Weighted cluster bounds for the two-orbital Kanamori model on the triangular lattice at n = 2

Spin-½ electrons move on an infinite two-dimensional lattice. Each site i also has a second orbital, labelled i′. The bond vectors, in the lattice basis, are (1,0), (0,1), (1,1). Each site has six bonds.

  H = Σ_bonds [−t T_ij − t′ T_i′j′] + Σ_sites [U d_i + U₂ d_i′ + U′ n_i n_i′ − J_H(2 S_i·S_i′ + (1/2) n_i n_i′ − P_ii′)],

with T_ij = Σ_σ (c†_iσ c_jσ + h.c.), n_i = n_i↑ + n_i↓, d_i = n_i↑ n_i↓, S_i the spin at i and P_ij = c†_i↑ c†_i↓ c_j↓ c_j↑ + h.c. Here t = 1, t′ = 0.5, U = 6, U₂ = 6, U′ = 4.8 and J_H = 0.6. There are n = 2 electrons per site, and e is the ground-state energy per site. How well do clusters of 2 to 4 sites bound e from below?

Bounds are rounded outwards (lower ones down, upper ones up), and levels are rounded down unless marked “about”. Unless stated otherwise, gaps and percentages come from the printed numbers.

Single bonds. Sharing each site's terms equally among its bonds writes H as a sum of two-site operators h.
  3 per cell: h = −T_12 − 0.5 T_1′2′ + (d_1 + d_1′ + d_2 + d_2′) + 0.75(n_1 n_1′ + n_2 n_2′) − 0.2(S_1·S_1′ + S_2·S_2′) + 0.1(P_11′ + P_22′). With N = 0 to 8 electrons the lowest levels are 0, −1, −1.5636, −1.3744, −0.7497, 1.1256, 3.4364, 6.5 and 10.
A bond holds N = 4 on average, and that level lies on the levels' lower convex hull, so e ≥ 3 × [−0.7497] = −2.2491.

Upper bounds come from trial states. Uncorrelated sites, filled at random so as to minimize just the on-site terms, have energy 4.2. A Hartree–Fock state in a tripled cell (local spins up to 0.48 per orbital, hardly any net spin) gives e ≤ 3.4375. Separate strips holding 11/15 of the bonds, in matrix-product states of bond dimension 50, give e ≤ 3.5894. A gap is the distance from a lower bound to 3.4375, relative to the energy 4.2 − 3.4375 = 0.7625 gained over the uncorrelated sites.

Anderson's clusters. Averaging a ground state over the lattice's symmetries keeps its energy and gives equivalent terms equal means. So if a cluster operator h has the same total coefficient, for each type of term, as one cell of H − μ Σ (n_i + n_i′), then e − 2μ = ⟨h⟩, which is at least the lowest level λ of h over all sectors of particle number and Sᶻ. Each bound has its own best μ, and a cluster's means refer to a mixture of the lowest states of h with the right density. The table gives the lower bound on e when each total is shared equally, and when the shares are optimized. Sites are named by position, so 10 is the site at (1,0).
row | sites | shape | bonds | largest sector | equal weights | optimized | gap | seconds
(a) | 00 01 11 | triangle | 3 | 400 | 1.3609 | 1.3609 | 272% | 0.1
(b) | 00 01 10 11 | two triangles | 5 | 4900 | 2.0683 | 2.2065 | 161% | 6

Number the sites as listed, from 1. Row (b) has bonds 12 13 14 24 34. In its certificate, at μ = 8.46, h is the sum over rows of the coefficient times the average of the operators.
operators | equal share | mean at equal shares (uncertified) | optimized coefficient, rounded
T_ij, total −3:
  T_12, T_13, T_24, T_34 | 4/5 | 0.82 | −2.36
  T_14 | 1/5 | 1.31 | −0.64
T_i′j′, total −1.5:
  T_1′2′, T_1′3′, T_2′4′, T_3′4′ | 4/5 | 0.78 | −1.07
  T_1′4′ | 1/5 | 0.31 | −0.43
d_i, total 6:
  d_1, d_4 | 1/2 | 0.08 | 5.15
  d_2, d_3 | 1/2 | 0.32 | 0.85
d_i′, total 6:
  d_1′, d_4′ | 1/2 | 0.18 | 4.46
  d_2′, d_3′ | 1/2 | 0.04 | 1.54
n_i n_i′, total 4.5:
  n_1 n_1′, n_4 n_4′ | 1/2 | 0.78 | 3.44
  n_2 n_2′, n_3 n_3′ | 1/2 | 1.02 | 1.06
S_i·S_i′, total −1.2:
  S_1·S_1′, S_4·S_4′ | 1/2 | 0.03 | −1
  S_2·S_2′, S_3·S_3′ | 1/2 | 0.05 | −0.2
P_ii′, total 0.6:
  P_11′, P_44′ | 1/2 | −0.02 | 0.48
  P_22′, P_33′ | 1/2 | −0.03 | 0.12
n_i, total −8.46:
  n_1, n_4 | 1/2 | 0.73 | −6.78
  n_2, n_3 | 1/2 | 1.27 | −1.68
n_i′, total −8.46:
  n_1′, n_4′ | 1/2 | 1.15 | −6.32
  n_2′, n_3′ | 1/2 | 0.85 | −2.14
With 0, 1, 2, … electrons the lowest levels are about 0.00, −4.42, −8.16, −10.68, −12.65, −13.55, −14.24, −14.56, −14.714, −14.701, −14.46, −13.85, −12.83, −11.45, −9.81, −7.11, −3.84. The proved minimum gives e ≥ −14.7138 + 8.46 × 2 = 2.2062. A separate certificate, not shown, has less rounded coefficients, and its own minimum over all particle numbers gives 2.2065. Equal weights let ⟨n_2⟩ exceed ⟨n_1⟩ by 0.54, and the optimum brings both to about 0.91.

Reweighting (b) gains 0.1382, or 10% of its gap at equal weights. By the unrounded bounds of separate runs, reweighting only T_ij with T_i′j′ gives 38% of that gain, only n_i with n_i′ gives 31%, only n_i n_i′ gives 29%, only d_i with d_i′ gives 5%, only S_i·S_i′ gives 2% and only P_ii′ gives 1%. Reweighting all but T_ij with T_i′j′ gives 61%, all but n_i with n_i′ gives 67%, all but n_i n_i′ gives 83%, all but d_i with d_i′ gives 59%, all but S_i·S_i′ gives 98% and all but P_ii′ gives 99%.

The gap 1.2310 of (b) splits among the terms of H by the difference of their uncertified means:
term | coefficient per site | mean in the bound | in the best trial state | part of the gap
T_ij | −3 | 0.8388 | 0.3546 | 1.453
T_i′j′ | −1.5 | 0.6634 | 0.2133 | 0.675
d_i | 6 | 0.1230 | 0.0703 | −0.316
d_i′ | 6 | 0.1733 | 0.0236 | −0.898
n_i n_i′ | 4.5 | 0.8959 | 1.0000 | 0.468
S_i·S_i′ | −1.2 | 0.0617 | 0.2017 | −0.168
P_ii′ | 0.6 | −0.0290 | 0.0000 | 0.017

Result: 2.2065 ≤ e ≤ 3.4375, a gap of 161%. The lower bound comes from the separate certificate for row (b).